Frustrating spins 1/2 on a 10-site fragment of the face-centred cubic lattice

All 10 sites have spin s = 1/2. H = Σ J Sᵢ·Sⱼ over 22 bonds:
J = 1 on 1–3, 1–4, 1–5, 1–7, 2–3, 2–5, 2–6, 2–8, 3–9, 5–10, 7–9, 7–10, 8–9, 8–10
J = x on 3–5, 3–7, 3–8, 4–7, 5–7, 5–8, 6–8, 9–10
As x rises from 0, bound the first point x* at which the ground state's total spin changes.

Bounds are rounded outwards (lower ones down, upper ones up), and the intercepts and slopes of the states' lines are rounded up. Percentages come from the printed bounds.

Write H = A + xB. For x ≤ 0, Lieb–Mattis applies to the sublattices {1,2,9,10} and {3…8}, of spins 4×1/2 = 2 and 6×1/2 = 3, so S = 1. Let E be the lowest energy with S = 1, and F that of the other 5 sectors. Certified diagonalization (<0.1 s) gives, at x = 0:
S | multiplets | energy ≥ | slope ⟨B⟩ ≤
0 | 42 | −4.939 | 1.402
1 | 90 | −5.239 | 1.731
2 | 75 | −4.118 | 1.750
3 | 35 | −2.304 | 1.796
4 | 9 | 0.305 | 1.949
The one sector left out has energy ≥ 3.499.

Split B into solvable pieces, with S(…) summing spins:
  0.25 S(3,5,7)² ≥ 0.25×(1/2)×(3/2) = 0.1875; likewise S(3,5,8)²
  0.5 S₇·S(3,4) ≥ −0.5×(1/2)×(1 + 1) = −0.5; likewise S₇·S(4,5), S₈·S(3,6) and S₈·S(5,6)
  S₉·S₁₀ ≥ −(1/2)×(1/2 + 1) = −0.75
Pairs in several pieces get their full J: 2×0.5 = 1 on 3–5, 3–7, 4–7 (and pairs equivalent by symmetry). Subtract the squares' s(s+1) terms, 1.5×0.75 = 1.125. So B ≥ 2×0.1875 − 4×0.5 − 0.75 − 1.125 = −3.5. By Weyl, F ≥ −4.939 − 3.5x while E's state at x = 0 gives E ≤ −5.238 + 1.731x, so x* ≥ 0.299/5.231 ≥ 0.0571.

E and F are concave, so they lie above their chords and below their states' lines ⟨A⟩ + x⟨B⟩. The spin holds while one of E's lines is under F's chords, and has changed once one of F's lines is under E's chords. A coarse scan first finds the spin changed at x = 1, so start there.
x = 1: E ≥ −4.502 with line −3.371 − 1.129x, and F ≥ −5 (S = 0) with line −2.365 − 2.634x.
  −5.238 + 1.731x minus F's chord is −0.299 at 0 and 1.493 at 1, so x* ≥ 1×0.299/1.792 ≥ 0.16.
  −2.365 − 2.634x minus E's chord is 2.874 at 0 and −0.497 at 1, so x* ≤ 1×2.874/3.371 ≤ 0.86.
x = 0.5: E ≥ −4.465 with line −5.059 + 1.191x, and F ≥ −4.306 (S = 0) with line −4.843 + 1.077x.
  [0, 0.5] is safe: at worst, where two of E's lines meet at 0.179/0.54, −4.664 < −4.520.
  −5.059 + 1.191x minus F's chord is −0.1575 at 0.5 and 1.132 at 1, so x* ≥ 0.5 + 0.5×0.1575/1.2895 ≥ 0.56.
  −2.365 − 2.634x minus E's chord is 0.783 at 0.5 and −0.497 at 1, so x* ≤ 0.5 + 0.5×0.783/1.28 ≤ 0.81.
x = 0.7: E ≥ −4.314 with line −4.43 + 0.168x, and F ≥ −4.299 (S = 0) with line −3.022 − 1.822x.
  [0.5, 0.7] is safe: at worst, at 0.7, −4.312 < −4.299.
  −4.43 + 0.168x minus F's chord is −0.0134 at 0.7 and 0.738 at 1, so x* ≥ 0.7 + 0.3×0.0134/0.7514 ≥ 0.7053.
  −3.022 − 1.822x minus E's chord is 0.0166 at 0.7 and −0.342 at 1, so x* ≤ 0.7 + 0.3×0.0166/0.3586 ≤ 0.7139.
x = 0.72: E ≥ −4.3111 with line −4.331 + 0.0277x, and F ≥ −4.3357 (S = 0) with line −2.9513 − 1.9226x.
  −4.331 + 0.0277x minus F's chord is −0.01261 at 0.7 and 0.024644 at 0.72, so x* ≥ 0.7 + 0.02×0.01261/0.037254 ≥ 0.7067.
  −2.9513 − 1.9226x minus E's chord is 0.01688 at 0.7 and −0.024472 at 0.72, so x* ≤ 0.7 + 0.02×0.01688/0.041352 ≤ 0.7082.

So 0.7067 ≤ x* ≤ 0.7082. The width is 0.21% of the lower end, and Weyl's bound reached 8.1% of that end. To first order in x, S = 0 would cross at (−4.939 + 5.239)/(1.731 − 1.402) ≈ 0.912. Classical spins start to cant near 0.436. Further diagonalization finds a ground state with S = 0 at x = 0.71, 1, 1.5, 2, 3, 5 and 10.